Freezing one spin at a time: a lower bound for an acyclic C₁₄H₁₆ dication in the Hubbard model

The neutral parent is C₁₄H₁₆, with the SMILES C=CC(=C)C(=C)C=C(C=C)C(=C)C=C. Its 14 carbons, numbered in that order, have one π orbital each, and the 13 bonds are 1–2–3–4, 5–6, 7–8–9–10, 11–12, 13–14, 3–5, 5–7, 8–11 and 11–13. The Hamiltonian is H = −t Σ hᵢⱼ + U Σ nᵢ↑nᵢ↓, where hᵢⱼ = Σσ (c†ᵢσ cⱼσ + h.c.) hops along a bond. Here t = 1 and U = 6, so energies are in units of t.

We bound E₀, the lowest energy of this finite lattice model with 12 π electrons, from below using only 14×14 matrices.

Bounds are rounded outwards (lower ones down, upper ones up), unless marked “about”. Gaps and percentages come from the printed numbers.

The Hückel levels are ±2.228, ±1.949, ±1.393, ±1.155, ±0.712, ±0.580 and ±0.347, so 12 free electrons close a shell below a gap of 0.233. Minimizing the one-body part and the interaction separately gives about −16.03. From above, the best determinant found, with Sᶻ = 1, gives −6.078 and a matrix-product state of bond dimension 200 gives E₀ ≤ −8.063, a correlation energy of 1.985.

Every multiplet has a state with six electrons of each spin. Write H = H↑ + H↓, where H↑ has the up spins' one-body terms and half of the interaction. The down electrons don't move in H↑ (a Falicov–Kimball model), so its minimum is found by freezing them on six atoms, raising those by 3, and filling the lowest six levels. H↓ has the same minimum. There are 3,003 patterns, and all were bounded in interval arithmetic in 0.3 s. These are the lowest eight and the highest two. A bond is cut if just one of its ends holds a frozen electron.

frozen on | equivalent patterns | bonds cut | moving electrons there | energy ≥
{1, 6, 7, 10, 12, 14} | 1 | 7 | 0.40 | −4.8787
{1, 4, 6, 10, 12, 13} | 1 | 7 | 0.39 | −4.8725
{1, 6, 7, 9, 10, 14} | 1 | 6 | 0.36 | −4.8683
{1, 6, 7, 8, 10, 12} | 1 | 7 | 0.43 | −4.8546
{1, 6, 7, 10, 12, 13} | 1 | 8 | 0.42 | −4.8518
{1, 3, 4, 6, 7, 14} | 1 | 7 | 0.42 | −4.8466
{1, 2, 4, 10, 12, 13} | 1 | 6 | 0.37 | −4.8443
{2, 4, 10, 12, 13, 14} | 1 | 6 | 0.36 | −4.8421
{2, 3, 5, 8, 11, 13} | 1 | 8 | 0.66 | −3.2562
{2, 3, 5, 9, 11, 13} | 1 | 9 | 0.67 | −3.1990

With {1, 6, 7, 10, 12, 14} frozen, the filled levels are −1.898, −1.783, −0.885, −0.445, −0.134 and 0.267, and the next is 1.111. Before rounding, the filled levels add up to the table's first energy, so E₀ ≥ 2×(−4.8787) = −9.7574. That closes 79% of the distance from −16.03 to the upper bound and leaves 85% of the correlation energy.

Nothing yet makes the frozen and the moving electrons share one density, as the two spins do at Sᶻ = 0 in any multiplet. Adding Σ wᵢ(nᵢ↑ − nᵢ↓) to H↑ and subtracting it from H↓ leaves H unchanged, and keeps the halves mirror images. A moving electron now pays wᵢ and a frozen one −wᵢ. The table gives densities per spin and atom for the pattern above, each rounded on its own, and tuned values of w, with w₁ = 0.

atom | frozen | moving | trial state | w
1 | 1 | 0.07 | 0.45 | 0
2 | 0 | 0.79 | 0.43 | 0.1
3 | 0 | 0.47 | 0.36 | 0.17
4 | 0 | 0.77 | 0.42 | −0.03
5 | 0 | 0.78 | 0.41 | 0.17
6 | 1 | 0.06 | 0.45 | −0.02
7 | 1 | 0.09 | 0.42 | 0.06
8 | 0 | 0.59 | 0.38 | 0.15
9 | 0 | 0.79 | 0.45 | 0.1
10 | 1 | 0.07 | 0.47 | 0
11 | 0 | 0.61 | 0.40 | 0.17
12 | 1 | 0.04 | 0.44 | −0.03
13 | 0 | 0.80 | 0.46 | 0.1
14 | 1 | 0.07 | 0.47 | 0

lowest patterns now | bonds cut | filled levels' sum ≥ | Σw over the pattern | energy ≥
{3, 6, 9, 10, 11, 13} | 8 | −3.9801 | 0.52 | −4.5001
{2, 3, 6, 9, 10, 11} | 8 | −3.9801 | 0.52 | −4.5001
{3, 6, 7, 9, 10, 11} | 10 | −4.0193 | 0.48 | −4.4993
{6, 7, 9, 10, 11, 13} | 7 | −4.0864 | 0.41 | −4.4964
{1, 3, 4, 6, 11, 13} | 7 | −4.1046 | 0.39 | −4.4946
{1, 6, 9, 10, 11, 13} | 6 | −4.1442 | 0.35 | −4.4942

So E₀ ≥ 2×(−4.5001) = −9.0002, and the gap shrinks by 45%, to 47% of the correlation energy. For other U and electron numbers N the same steps give:

U | N | a lowest pattern at w = 0 | bonds cut | E₀ ≥ | with tuned w | E₀ ≤ (determinant)
−4 | 12 | {2, 4, 5, 9, 11, 14} | 12 | −32.247 | −32.058 | −29.673
0.5 | 12 | {4, 6, 7, 8, 10, 12} | 7 | −15.033 | −14.830 | −14.708
2 | 12 | {1, 6, 7, 8, 10, 12} | 7 | −12.710 | −12.267 | −10.933
4 | 12 | {1, 6, 7, 8, 10, 12} | 7 | −10.825 | −10.208 | −7.642
8 | 12 | {1, 6, 7, 9, 10, 14} | 6 | −9.155 | −8.323 | −5.261
16 | 12 | {1, 6, 10, 12, 13, 14} | 5 | −8.235 | −7.344 | −4.384
6 | 10 | {1, 4, 6, 12, 14} | 5 | −11.957 | −10.825 | −7.507
6 | 14 | {2, 4, 5, 8, 10, 12, 13} | 13 | −6.788 | −6.788 | −4.186